Ground-state phase diagram of the 3-state Potts model on the checkerboard lattice

The infinite checkerboard lattice consists of the integer points (x, y) with x + y odd, with metric R² = x² + y². Only symmetries that also keep the grid of points with x and y both even count. Each site has one of 3 colours s, and H = Σ J δ(sᵢ, sⱼ), counting each pair once, with couplings labelled by symmetry class.

class | R² | example | pairs per site
1 | 2 | (1,0) to (0,1) | 2
2 | 4 | (−1,0) to (1,0) | 1
2′ | 4 | (0,1) to (2,1) | 1

Bound the ground-state energy per site, E₀, for all real J₁, J₂ and J₂′.

With spatial averages P = ⟨δ(sᵢ, sⱼ)⟩, the energy per site is E = 2J₁P₁ + J₂P₂ + J₂′P₂′. An inequality that holds in every state of a small cluster can be averaged over all the cluster's symmetry images. That makes it a linear constraint on these moments in any configuration, periodic or not. Below, a, b, c, … are the values on a cluster's sites, in order, and brackets give the classes of their pairs.

On the right triangle a (1,0), b (0,1), c (2,1) [ab, ac in class 1; bc in 2′], weights −1, 1, 1 give ⟨Σ N²⟩ = 3 − 4P₁ + 2P₂′ ≥ 1, or L₁ = 1 − 2P₁ + P₂′ ≥ 0. Here N is the total weight of the sites of one colour, and 3 integers with a given sum have the least Σ N² when as equal as possible.
On the right triangle a (−1,0), b (1,0), c (0,1) [ac, bc in 1; ab in 2], weights 1, 1, −1 give ⟨Σ N²⟩ = 3 − 4P₁ + 2P₂ ≥ 1, or L₂ = 1 − 2P₁ + P₂ ≥ 0.
On the square a (1,0), b (0,1), c (2,1), d (1,2) [ab, ac, bd, cd in 1; ad, bc in 2′], unit weights give ⟨Σ N²⟩ = 4 + 8P₁ + 4P₂′ ≥ 4+1+1, or L₃ = −1 + 4P₁ + 2P₂′ ≥ 0.
On the square a (0,−1), b (−1,0), c (1,0), d (0,1) [ab, ac, bd, cd in 1; ad, bc in 2], unit weights give ⟨Σ N²⟩ = 4 + 8P₁ + 4P₂ ≥ 4+1+1, or L₄ = −1 + 4P₁ + 2P₂ ≥ 0.

These, with the obvious P₁ ≥ 0, P₂ ≥ 0, 1 − P₂ ≥ 0, P₂′ ≥ 0 and 1 − P₂′ ≥ 0, enclose a polytope with 11 vertices. As E is linear, its least value at a vertex bounds E₀ from below.

vertex | k with Lₖ = 0 | P₁ | P₂ | P₂′ | E
I | 1, 2 | 1 | 1 | 1 | 2J₁ + J₂ + J₂′
II | – | 0 | 1 | 1 | J₂ + J₂′
III | 1, 2 | 1/2 | 0 | 0 | J₁
IV | 3, 4 | 1/4 | 0 | 0 | J₁/2
V | 3 | 0 | 1 | 1/2 | (2J₂ + J₂′)/2
VI | 4 | 0 | 1/2 | 1 | (J₂ + 2J₂′)/2
VII | 3, 4 | 0 | 1/2 | 1/2 | (J₂ + J₂′)/2
VIII | 1 | 1/2 | 1 | 0 | J₁ + J₂
IX | 2 | 1/2 | 0 | 1 | J₁ + J₂′
X | 3 | 1/4 | 1 | 0 | (J₁ + 2J₂)/2
XI | 4 | 1/4 | 0 | 1 | (J₁ + 2J₂′)/2

Periodic structures realize these:
I: colour 1 everywhere.
II: colour 1 where x ≡ 0 mod 2; otherwise colour 2 (2-site cell).
III: colour 1 where x − y ≡ 1 mod 4; otherwise colour 2 (4-site √2×√2 cell).
IV: colour 1 at (1,0); colour 2 at (0,1); otherwise colour 3, with periods (2,2), (2,−2) (4-site √2×√2 cell).
V: colour 1 where y ≡ 0 mod 4; colour 2 for 2; otherwise colour 3 (4-site cell).
VI: colour 1 where y ≡ 1 mod 4; colour 2 for 3; otherwise colour 3 (4-site cell).
VII: colour 1 at (0,1); colour 2 at (0,3); otherwise colour 3, with periods (2,2), (2,−2) (4-site √2×√2 cell).
VIII: colour 1 at (1,0), (3,0), (0,1), (0,3); otherwise colour 2, with periods (4,0), (0,4) (8-site 2×2 cell).
IX: colour 1 at (1,0), (0,1), (2,1), (1,2); otherwise colour 2, with periods (4,0), (0,4) (8-site 2×2 cell).
X: colour 1 at (0,1), (0,3); colour 2 at (1,0), (3,0); otherwise colour 3, with periods (4,0), (0,4) (8-site 2×2 cell).
XI: colour 1 at (1,0), (1,2); colour 2 at (0,1), (2,1); otherwise colour 3, with periods (4,0), (0,4) (8-site 2×2 cell).

As all 11 are realized, the bound is always exact. A realized vertex is a ground state wherever no adjacent vertex (in brackets) is lower, for example:
V: J₂′ ≥ 0 (II), J₂ ≤ 0 (VII), J₁ ≥ J₂′ (X).
VI: J₂ ≥ 0 (II), J₂′ ≤ 0 (VII), J₁ ≥ J₂ (XI).
VII: J₁ ≥ J₂ + J₂′ (IV), J₂ ≥ 0 (V), J₂′ ≥ 0 (VI).
VIII: J₁ + J₂′ ≥ 0 (I), J₂ ≤ 0 (III), J₁ ≤ 0 (X).
IX: J₁ + J₂ ≥ 0 (I), J₂′ ≤ 0 (III), J₁ ≤ 0 (XI).
X: J₂ ≤ 0 (IV), J₂′ ≥ J₁ (V), J₁ ≥ 0 (VIII).
XI: J₂′ ≤ 0 (IV), J₂ ≥ J₁ (VI), J₁ ≥ 0 (IX).

The last table starts from the box in which each moment has its own range, and admits the Lₖ by cluster size. It counts the region's vertices and those that a structure realizes. The searches whose results were kept took 0.2 s.

inequalities | vertices | realized | relative volume
none | 8 | 2 | 1.78
up to 3 sites | 8 | 5 | 1.19
up to 4 sites | 11 | 11 | 1.00